Ground-state bootstrap of three planar rotors with antiferromagnetic coupling

The angles φⱼ have period 2π, and nⱼ = −i ∂/∂φⱼ has no cut-off. H = n₁² + n₂² + n₃² + V, with
  V = −2 cos φ₁ − 2 cos φ₂ − 2 cos φ₃ + 4 cos(φ₁ − φ₃) + 4 cos(φ₁ − φ₂) + 4 cos(φ₂ − φ₃).
Bound the ground energy E₀ on both sides.

Bounds, including derived ones, are rounded outwards (lower ones down, upper ones up). Gaps and growth factors come from the printed numbers.

The ground state is invariant under (φ₁, φ₂, φ₃) → (−φ₁, −φ₂, −φ₃), (φ₂, φ₃) → (φ₃, φ₂) and (φ₁, φ₂) → (φ₂, φ₁). For an angle θ, write i[H, θ] = 2κm with [θ, m] = i, and V′ = i[m, V]. The stationarity of m sin tθ is the recursion 2κt⟨m cos tθ m⟩ = ⟨V′ sin tθ⟩ − ½κt³⟨cos tθ⟩. For instance, at t = 1:
  θ = φ₁: κ = 1, m = n₁, V′ = 2 sin φ₁ − 4 sin(φ₁ − φ₃) − 4 sin(φ₁ − φ₂)
    ⟨m cos θ m⟩ = 0.5 − 0.25⟨cos φ₁⟩ − ⟨cos φ₂⟩ − ⟨cos φ₃⟩ − 0.5⟨cos 2φ₁⟩ + ⟨cos(2φ₁ − φ₃)⟩ + ⟨cos(2φ₁ − φ₂)⟩
  θ = φ₁ − φ₃: κ = 2, m = 0.5n₁ − 0.5n₃, V′ = sin φ₁ − sin φ₃ − 4 sin(φ₁ − φ₃) − 2 sin(φ₁ − φ₂) − 2 sin(φ₂ − φ₃)
    ⟨m cos θ m⟩ = −0.5 + 0.125⟨cos φ₁⟩ + 0.125⟨cos φ₃⟩ − 0.25⟨cos(φ₁ − φ₃)⟩ − 0.25⟨cos(φ₁ − φ₂)⟩ − 0.25⟨cos(φ₂ − φ₃)⟩ − 0.125⟨cos(2φ₁ − φ₃)⟩ − 0.125⟨cos(φ₁ − 2φ₃)⟩ + 0.5⟨cos(2φ₁ − 2φ₃)⟩ + 0.25⟨cos(2φ₁ − φ₂ − φ₃)⟩ + 0.25⟨cos(φ₁ + φ₂ − 2φ₃)⟩

For a real periodic F, H is the local energy ε = (H exp F)/exp F plus a positive form in the operators ∂ⱼ − ∂ⱼF. Take
  F = 0.45 cos φ₁ + 0.45 cos φ₂ + 0.45 cos φ₃ − 0.74 cos(φ₁ − φ₃) − 0.74 cos(φ₁ − φ₂) − 0.74 cos(φ₂ − φ₃)
  ∂₁F = −0.45 sin φ₁ + 0.74 sin(φ₁ − φ₃) + 0.74 sin(φ₁ − φ₂)
  ∂₂F = −0.45 sin φ₂ − 0.74 sin(φ₁ − φ₂) + 0.74 sin(φ₂ − φ₃)
  ∂₃F = −0.45 sin φ₃ − 0.74 sin(φ₁ − φ₃) − 0.74 sin(φ₂ − φ₃)
  ε = −1.94655 − 0.884 cos φ₁ − 0.884 cos φ₂ − 0.884 cos φ₃ + 0.10125 cos 2φ₁ + 1.9724 cos(φ₁ − φ₃) + 1.9724 cos(φ₁ − φ₂) + 0.10125 cos 2φ₂ + 1.9724 cos(φ₂ − φ₃) + 0.10125 cos 2φ₃ − 0.333 cos(2φ₁ − φ₃) − 0.333 cos(2φ₁ − φ₂) − 0.333 cos(φ₁ − 2φ₃) − 0.333 cos(φ₁ − 2φ₂) − 0.333 cos(2φ₂ − φ₃) − 0.333 cos(φ₂ − 2φ₃) + 0.5476 cos(2φ₁ − 2φ₃) + 0.5476 cos(2φ₁ − φ₂ − φ₃) + 0.5476 cos(2φ₁ − 2φ₂) + 0.5476 cos(φ₁ + φ₂ − 2φ₃) + 0.5476 cos(φ₁ − 2φ₂ + φ₃) + 0.5476 cos(2φ₂ − 2φ₃)
A sum of squares proves ε ≥ −4.29, so E₀ ≥ −4.29.

At level L, an operator O combines products of up to L of V's exponentials, and of up to L − 1 with one nⱼ. Every state has ⟨O†O⟩ ≥ 0, and the ground state is stationary and has ⟨O†[H, O]⟩ ≥ 0 too. The least and greatest ⟨H⟩ that they allow bound E₀, by exactly checked semidefinite duals. The gap is from the lower bound to the best trial energy, relative to the zero-point energy, E₀ − min V ≈ 2.68.

L | operators | lower, from ⟨O†O⟩ alone | lower | upper | gap | seconds
1 | 16 | −4.44 | −4.28 | none | 0.17 | 0.2
2 | 94 | −3.858 | −3.8310 | −2.87 | 0.0038 | 2

Trial states give E₀ ≤ −2.66 (a product state) and E₀ ≤ −3.8209 (all |nⱼ| ≤ 9). The bootstrap's upper bound can't pass about −3.57, the ground energy with n shifted by (1/3, 1/3, 1/3), whose commutators are the same. With constraints left out at level 2:

restriction | lower | distance from the best trial energy grows by
no exponential multiplies an nⱼ | −3.896 | ×7.4
⟨O†[H, O]⟩ ≥ 0 only at level 1, stationarity kept | −3.850 | ×2.9
no product of two exponentials | −3.909 | ×8.7
no new operator uses φ₁, φ₂ or φ₃ | −3.911 | ×8.9
no new operator uses φ₁ − φ₃, φ₁ − φ₂ or φ₂ − φ₃ | −3.97 | ×15

The constraints bound other means too. The last two columns are uncertified.

mean of | certified at level 2, with ⟨H⟩ ≤ the trial energy | an optimum of ⟨O†O⟩ ≥ 0 at level 1 | product state
cos(φ₁ − φ₂) | [−0.318, −0.306] | −0.36 | 0.024
cos φ₁ | [0.176, 0.194] | 0.16 | 0.79
n₁² | [0.333, 0.357] | 0.29 | 0.56
n₁n₂ | [−0.148, −0.134] | −0.13 | 0 within 10⁻⁴

O = cos φ₂ − cos φ₃ − 0.2 cos(φ₁ − φ₃) + 0.2 cos(φ₁ − φ₂) has zero mean, ⟨O[H, O]⟩ ≤ 1.17 and ⟨O²⟩ ≥ 1.614, so E₁ − E₀ ≤ 0.725 (diagonalization gives 0.567).